How low can the lattice energy of rigid-ion KMgN be, over all crystal structures?

Ions are modelled as classical hard spheres with central point charges: K⁺ of radius 1.4 Å, Mg²⁺ of radius 0.7 Å and N³⁻ of radius 1.45 Å. Two ions that don't overlap have the energy Z_i Z_j/r, with r in Å, so the unit is e²/(4πε₀ Å), about 14.4 eV. The radii only define a model, which needn't reproduce a real compound. Bound E₀, the infimum of the Ewald energy per formula unit over all periodic arrangements with the composition KMgN, at any density and with any cell.

Bounds are rounded outwards (lower ones down, upper ones up), and the separate crystals' energies up. Gaps come from the printed bounds, as does the final percentage saved, which is rounded up.

Onsager spreads each charge over its ion's surface. By Newton's theorem no pair energy changes, and the total with the self-energies Z²/(2R) is a nonnegative field energy. So E₀ ≥ −(1/1.4 + 4/0.7 + 9/1.45)/2 ≈ −(0.7143 + 5.7143 + 6.2069)/2 ≥ −6.32. Shells of like sign may overlap, since that only lowers their repulsion. So the cations' shells can grow by δ if the anions' shrink by δ. The best δ solves 1/(1.4 + δ)² + 4/(0.7 + δ)² = 9/(1.45 − δ)², and δ = 0.18 gives E₀ ≥ −(1/1.58 + 4/0.88 + 9/1.27)/2 ≈ −(0.6329 + 4.5455 + 7.0866)/2 ≥ −6.14.

The contact distances are K–K 2.8, K–Mg 2.1, K–N 2.85, Mg–Mg 1.4, Mg–N 2.15, N–N 2.9, and the radius ratios are 0.97 and 0.48. Each structure type (or its antitype) below has its free parameters tuned within a range and is shrunk until ions touch. Only the nearest shells are listed.
type | N around K | N around Mg | touching, to 0.5% | volume (Å³) | E, at most
PbFCl (c/a = 1.48) | 2 at 2.85, 4 at 2.89 | 4 at 2.15, 8 at 4.42 | K–N, Mg–N | 42.5 | −5.082
half-Heusler | 4 at 2.85, 12 at 5.46 | 4 at 2.85, 12 at 5.46 | K–N | 71.3 | −4.110
The first is P4/nmm (origin choice 1) with a = 3.861 and c/a = 1.477, N at (0, 1/2, 0.166), Mg at (0, 0, 0), K at (0, 1/2, 0.666). Separate crystals, (1/3) K₃N (BiF₃ type, −3.361 each) + (1/3) Mg₃N₂ (corundum type, −11.640 each), give −5.000.
The PbFCl type lies 1.058 above the better smearing bound. No shells overlap in it, so all of that is field energy.

More generally, replace each pair energy by a smooth h_ij(r) that is no larger beyond contact. If the matrix of Fourier transforms ĥ_ij(k) is positive semidefinite, the sum of h over all pairs and self-pairs is a sum of squares over k, so E₀ ≥ −[h_KK(0) + h_MgMg(0) + h_NN(0)]/2. A semidefinite program takes h_ij as a Gaussian-smoothed pair energy plus a polynomial in r² times a Gaussian, and interval arithmetic verifies it. Its dual is the relaxed optimum, a set of neighbour shells (uncertified, and counted only above 0.02 neighbours) that no crystal need have. Gaps are relative to the best lattice energy found.
method | N touching K | N touching Mg | h_KK(0), h_MgMg(0), h_NN(0) | lower bound | gap | seconds (per Gaussian width)
ionic radii | – | – | 0.714, 5.714, 6.207 | −6.32 | 24% | –
shifted radii | – | – | 0.633, 4.545, 7.087 | −6.14 | 21% | –
degree 3 | 2.91 | 8.88 | 0.596, 4.303, 6.434 | −5.667 | 12% | 2.1
degree 7 | 2.18 | 7.52 | 0.566, 3.990, 6.456 | −5.506 | 8.3% | 2.8
degree 15 | 2.16 | 7.3 | 0.563, 3.976, 6.448 | −5.494 | 8.1% | 4.8
degree 23 | 2.16 | 7.3 | 0.563, 3.974, 6.448 | −5.493 | 8.1% | 8.1
So −5.493 ≤ E₀ ≤ −5.082.

nearest shells | relaxed optimum | PbFCl type
K around K | 12.9 at 7.96, 0.39 at 9.74 | 4 at 3.32, 4 at 3.86
Mg around K | 2.67 at 3.18, 4.88 at 4.54 | 4 at 2.71, 4 at 4.26
N around K | 2.16 at 2.85, 5.1 at 4.94 | 2 at 2.85, 4 at 2.89
Mg around Mg | 8.42 at 2.34, 17.4 at 3.69 | 4 at 2.73, 4 at 3.86
N around Mg | 7.3 at 2.15, 18.7 at 4.05 | 4 at 2.15, 8 at 4.42
N around N | 12 at 3.22, 6.32 at 4.56 | 4 at 3.32, 4 at 3.86
Without the hard cores between like charges, the gap grows by less than a hundredth of itself.

So forming KMgN from the separate crystals above can save at most 9.9% of their lattice energy.